Finite-size gap criteria for an anisotropic spin-½ ladder with an exact ground state

On an infinite chain with the rung singlet |s⟩ and the rung triplets |+⟩, |0⟩, |−⟩, Ω has amplitudes ⋯A(s₁)A(s₂)⋯, where
A(s) = [[5,0], [0,5]]
A(+) = [[0,8], [0,0]]
A(0) = [[4,0], [0,−4]]
A(−) = [[0,0], [−1,0]]
In H = Σhᵢ, each h projects 2 adjacent sites on the kernel of their density matrix in Ω. Bound the bulk gap Δ.

All bounds are rounded outwards (lower ones down, upper ones up). The percentage width comes from the printed bounds, as does the factor after “at least”, which is rounded down.

The entries of A(s₁)A(s₂) give the 2-site states that occur in Ω:
(1,1): 25|ss⟩ + 20|s0⟩ − 8|+−⟩ + 20|0s⟩ + 16|00⟩
(1,2): 40|s+⟩ + 40|+s⟩ − 32|+0⟩ + 32|0+⟩
(2,1): −5|s−⟩ + 4|0−⟩ − 5|−s⟩ − 4|−0⟩
(2,2): 25|ss⟩ − 20|s0⟩ − 20|0s⟩ + 16|00⟩ − 8|−+⟩
They span 4 of 16 dimensions. Products of length 1 span all 2×2 matrices and 2 sites have exactly 4 zero-energy states. So on any longer stretch those differ only by their end indices, and Ω is the infinite chain's only one. The range of h is the orthogonal complement, spanned by these vectors:
|++⟩
|−−⟩
|s0⟩ − |0s⟩; 2|+−⟩ + |00⟩ + 2|−+⟩; |s0⟩ + 5|+−⟩ + |0s⟩ − 5|−+⟩; 4|ss⟩ + 3|+−⟩ + |0s⟩ − 6|00⟩ − 2|−+⟩
|s+⟩ − |+s⟩; |+0⟩ + |0+⟩; 2|s+⟩ + 2|+s⟩ + 2|+0⟩ − 3|0+⟩
|s−⟩ − |−s⟩; |0−⟩ + |−0⟩; 2|s−⟩ + 2|0−⟩ + 2|−s⟩ − 3|−0⟩

H² is H plus anticommutators, and only those of overlapping terms can be negative. Projectors obey {h₁,h₂} ≥ −c(h₁ + h₂), where c² is the largest eigenvalue x < 1 of h₁h₂. Its distinct blocks with such an x above 0:
On the 20 states connected to |sss⟩ h₁ and h₂ have ranks 14 and 14; x = 0.215
On the 15 states connected to |ss+⟩ h₁ and h₂ have ranks 11 and 11; x = 0.215
On the 6 states connected to |s++⟩ h₁ and h₂ have ranks 5 and 5; (6724x − 81)(x − 1)⁴ = 0; x = 81/6724
So c ≤ 0.464: H² ≥ (1 − 2c)H gives Δ ≥ 0.072.

Finite-size criteria. Let εₘ be the least nonzero level of m consecutive terms. Here ε₂ ≥ 0.5361, so for weights wⱼ the translates of (Σwⱼhⱼ)² sum to at least ε₂(Σwⱼ)²H/2, by Cauchy–Schwarz. That sum counts the products of terms n apart with weight qₙ = Σwⱼwⱼ₊ₙ. Compared with q₁H², it lacks only products of commuting terms, which are ≥ 0, and h² = h bounds its excess.
Knabe's flat weights: w = (1, 1), q = (2, 1), so H² + H ≥ (2²/2)·0.5361H, and Δ ≥ 0.0722.

The transfer map E(X) = ΣA(s)XA(s)ᵀ is [[41,64], [1,41]] on X₁₁,X₂₂ and 9 on X₁₂ (likewise transposed). From (x − 9)²(x − 33)(x − 49) = 0 its top eigenvalue is λ = 49, with left eigenvector L = diag(1, 8) and right R = diag(8, 1). The next in modulus is 33, so the correlation length is 2.53.

One site has density matrix [[25,0,0,0], [0,4,0,0], [0,0,16,0], [0,0,0,4]]/49. A single mode Σₓe^(ikx)(Oₓ − ⟨O⟩)Ω is orthogonal to Ω, so Δ is at most its energy f/S, where f and S are the Fourier sums over all x of ⟨O₀†HOₓ⟩ and of the connected Cₓ = ⟨O₀†Oₓ⟩. Cₓ and S come from unrounded values. The 9 best distinct bounds from Sᶻ and the |s⟩⟨t|, with k the best multiple of π/2 or π/3 for each O:
O | ⟨O⟩ | C₀, C₁, C₂ | f | k | S | Δ ≤
Sᶻ | 0 | 8/49, −64/2401, −0.0180 | 0.188 − 0.188 cos k | π/3 | 328/1873 | 0.537
|s⟩⟨s| | 25/49 | 600/2401, 0, 0 | 0.453 − 0.0468 cos k | 0 | 600/2401 | 1.63
|s⟩⟨+| | 0 | 4/49, 100/2401, 0.00765 | 0.0725 + 0.0519 cos k | 0 | 9/49 | 0.678
|s⟩⟨0| | 0 | 16/49, 400/2401, 0.112 | 0.290 + 0.0351 cos k | 0 | 66/49 | 0.242
|+⟩⟨s| | 0 | 25/49, 100/2401, 0.00765 | 0.7936 − 0.01027 cos k | 0 | 30/49 | 1.28
|+⟩⟨+| | 4/49 | 180/2401, −16/2401, −0.00449 | 0.09398 − (164/2401) cos k | 0 | 82/2401 | 0.752
|+⟩⟨0| | 0 | 16/49, −64/2401, −0.00490 | 0.508 − 0.113 cos k | π/3 | 0.307 | 1.48
|0⟩⟨s| | 0 | 25/49, 400/2401, 0.112 | 0.644 + 0.0220 cos k | 0 | 75/49 | 0.436
|0⟩⟨+| | 0 | 4/49, −64/2401, −0.00490 | 0.103 − 0.0784 cos k | π/3 | 0.0618 | 1.04
Optimizing a plane wave of one tensor B that replaces the A's on 1, 2, 3, 4 sites (12, 48, 192, 768 parameters, 5 s) gives Δ ≤ 0.07336, 0.07335, 0.07335, 0.07335 at k = 0.

The lower bounds from each length follow. A semidefinite program also finds a γ for which H² − γH splits into positive m-term pieces and positive distant products, so Δ ≥ γ.
m | largest matrix | εₘ ≥ | Knabe | unknowns in the program | γ | seconds
2 | 20 | 0.5361 | 0.0722 | 24 | 0.07260 | 0.05
3 | 70 | 0.3445 | 0.0167 | 425 | 0.07321 | 0.3
4 | 252 | 0.2502 | 0.000266 | – | not run | 0.1
5 | 924 | 0.1974 | none | – | not run | 3

So 0.07321 ≤ Δ ≤ 0.07335, a width of 0.19% of the upper bound. The level ε₅ exceeds Δ by a factor of at least 2.6.

Multiplying A(s) by t and rebuilding h gives these brackets, from γ on 3 terms and B on 3 sites:
t | correlation length | Δ
1/3 | 1.42 | 0.184 to 0.204
1/2 | 1.33 | 0.222 to 0.229
1 | 2.53 | 0.0732 to 0.0734
2 | 7.24 | 0.00708 to 0.00946
3 | 15.1 | 0 to 0.00220